Ground-state bootstrap of three planar rotors with gear-like coupling

The angles φⱼ have period 2π, and nⱼ = −i ∂/∂φⱼ has no cut-off. H = n₁² + 2n₂² + 0.5n₃² + V, with
  V = −2 cos φ₁ − 2 cos φ₂ − 2 cos φ₃ − 6 cos(φ₂ + φ₃) − 6 cos(2φ₁ + φ₂) − 6 cos(2φ₁ + φ₃).
Bound the ground energy E₀ on both sides.

Bounds are rounded outwards (lower ones down, upper ones up). Gaps and growth factors come from the printed numbers.

The ground state is invariant under (φ₁, φ₂, φ₃) → (−φ₁, −φ₂, −φ₃). For an angle θ, write i[H, θ] = 2κm with [θ, m] = i, and V′ = i[m, V]. The stationarity of m sin tθ is the recursion 2κt⟨m cos tθ m⟩ = ⟨V′ sin tθ⟩ − ½κt³⟨cos tθ⟩. For instance, at t = 1:
  θ = 2φ₁ + φ₂: κ = 6, m = (n₁ + n₂)/3, V′ = (2 sin φ₁ + 2 sin φ₂ + 6 sin(φ₂ + φ₃) + 18 sin(2φ₁ + φ₂) + 12 sin(2φ₁ + φ₃))/3
    ⟨m cos θ m⟩ = (9 + ⟨cos 2φ₁⟩ + ⟨cos(φ₁ + φ₂)⟩ + 6⟨cos(φ₂ − φ₃)⟩ − 9⟨cos(2φ₁ + φ₂)⟩ + 3⟨cos(2φ₁ − φ₃)⟩ − ⟨cos(3φ₁ + φ₂)⟩ − ⟨cos(2φ₁ + 2φ₂)⟩ − 3⟨cos(2φ₁ + 2φ₂ + φ₃)⟩ − 9⟨cos(4φ₁ + 2φ₂)⟩ − 6⟨cos(4φ₁ + φ₂ + φ₃)⟩)/36
  θ = 2φ₁ + φ₃: κ = 4.5, m = (4n₁ + n₃)/9, V′ = (8 sin φ₁ + 2 sin φ₃ + 6 sin(φ₂ + φ₃) + 48 sin(2φ₁ + φ₂) + 54 sin(2φ₁ + φ₃))/9
    ⟨m cos θ m⟩ = (108 + 4⟨cos 2φ₁⟩ + 16⟨cos(φ₁ + φ₃)⟩ + 96⟨cos(φ₂ − φ₃)⟩ − 81⟨cos(2φ₁ + φ₃)⟩ + 12⟨cos(2φ₁ − φ₂)⟩ − 16⟨cos(3φ₁ + φ₃)⟩ − 4⟨cos(2φ₁ + 2φ₃)⟩ − 12⟨cos(2φ₁ + φ₂ + 2φ₃)⟩ − 96⟨cos(4φ₁ + φ₂ + φ₃)⟩ − 108⟨cos(4φ₁ + 2φ₃)⟩)/324

For a real periodic F, H is the local energy ε = (H exp F)/exp F plus a positive form in the operators ∂ⱼ − ∂ⱼF. Take
  F = 1.5 cos φ₁ + 0.8 cos φ₂ + 2.2 cos φ₃ + 0.5 cos(φ₂ + φ₃) + 0.3 cos(2φ₁ + φ₂) + 0.4 cos(2φ₁ + φ₃)
  ∂₁F = −1.5 sin φ₁ − 0.6 sin(2φ₁ + φ₂) − 0.8 sin(2φ₁ + φ₃)
  ∂₂F = −0.8 sin φ₂ − 0.5 sin(φ₂ + φ₃) − 0.3 sin(2φ₁ + φ₂)
  ∂₃F = −2.2 sin φ₃ − 0.5 sin(φ₂ + φ₃) − 0.4 sin(2φ₁ + φ₃)
  ε = −3.9175 − 0.5 cos φ₁ − 0.95 cos φ₂ − 1.7 cos φ₃ + 0.205 cos 2φ₁ − 0.9 cos(φ₁ + φ₂) − 1.2 cos(φ₁ + φ₃) + 0.64 cos 2φ₂ − 4.75 cos(φ₂ + φ₃) − 0.48 cos(φ₂ − φ₃) + 1.21 cos 2φ₃ − 4.2 cos(2φ₁ + φ₂) − 4.2 cos(2φ₁ + φ₃) − 0.3 cos(2φ₁ − φ₃) − 0.1 cos(2φ₁ − φ₂) + 0.8 cos(2φ₂ + φ₃) + 0.55 cos(φ₂ + 2φ₃) + 0.9 cos(3φ₁ + φ₂) + 1.2 cos(3φ₁ + φ₃) + 0.48 cos(2φ₁ + 2φ₂) + 0.44 cos(2φ₁ + 2φ₃) + 0.3125 cos(2φ₂ + 2φ₃) + 0.3 cos(2φ₁ + 2φ₂ + φ₃) + 0.1 cos(2φ₁ + φ₂ + 2φ₃) + 0.27 cos(4φ₁ + 2φ₂) + 0.48 cos(4φ₁ + φ₂ + φ₃) + 0.36 cos(4φ₁ + 2φ₃)
A sum of squares proves ε ≥ −15.41, so E₀ ≥ −15.41.

At level L, an operator O combines products of up to L of V's exponentials, and of up to L − 1 with one nⱼ. Every state has ⟨O†O⟩ ≥ 0, and the ground state is stationary and has ⟨O†[H, O]⟩ ≥ 0 too. The least and greatest ⟨H⟩ that they allow bound E₀, by exactly checked semidefinite duals. The gap is from the lower bound to the best trial energy, relative to the zero-point energy, E₀ − min V ≈ 9.52.

L | operators | lower, from ⟨O†O⟩ alone | lower | upper | gap | seconds
1 | 16 | −15.22 | −15.11 | none | 0.066 | 0.1
2 | 106 | −14.494 | −14.4844 | −4.95 | 2.1×10⁻⁴ | 88

Trial states give E₀ ≤ −14.11 (a product state) and E₀ ≤ −14.4824 (all |nⱼ| ≤ 13). With constraints left out at level 2:

restriction | lower | distance from the best trial energy grows by
⟨O†[H, O]⟩ ≥ 0 only at level 1, stationarity kept | −14.4924 | ×5.0
no new operator uses φ₂ + φ₃ | −14.4857 | ×1.7
no new operator uses φ₂ | −14.4868 | ×2.2

The constraints bound other means too. The last two columns are uncertified.

mean of | certified at level 2, with ⟨H⟩ ≤ the trial energy | an optimum of ⟨O†O⟩ ≥ 0 at level 1 | product state
cos(2φ₁ + φ₂) | [0.70338, 0.70420] | 0.72 | 0.68
cos(2φ₁ + φ₃) | [0.74186, 0.74257] | 0.76 | 0.73

Second-order perturbation theory gives −21.20, which is provably too low. The harmonic approximation min V + ½Σω, with min V ≈ −24 and ω ≈ 3.14, 6.14, 11.06, gives −13.83, which is provably too high.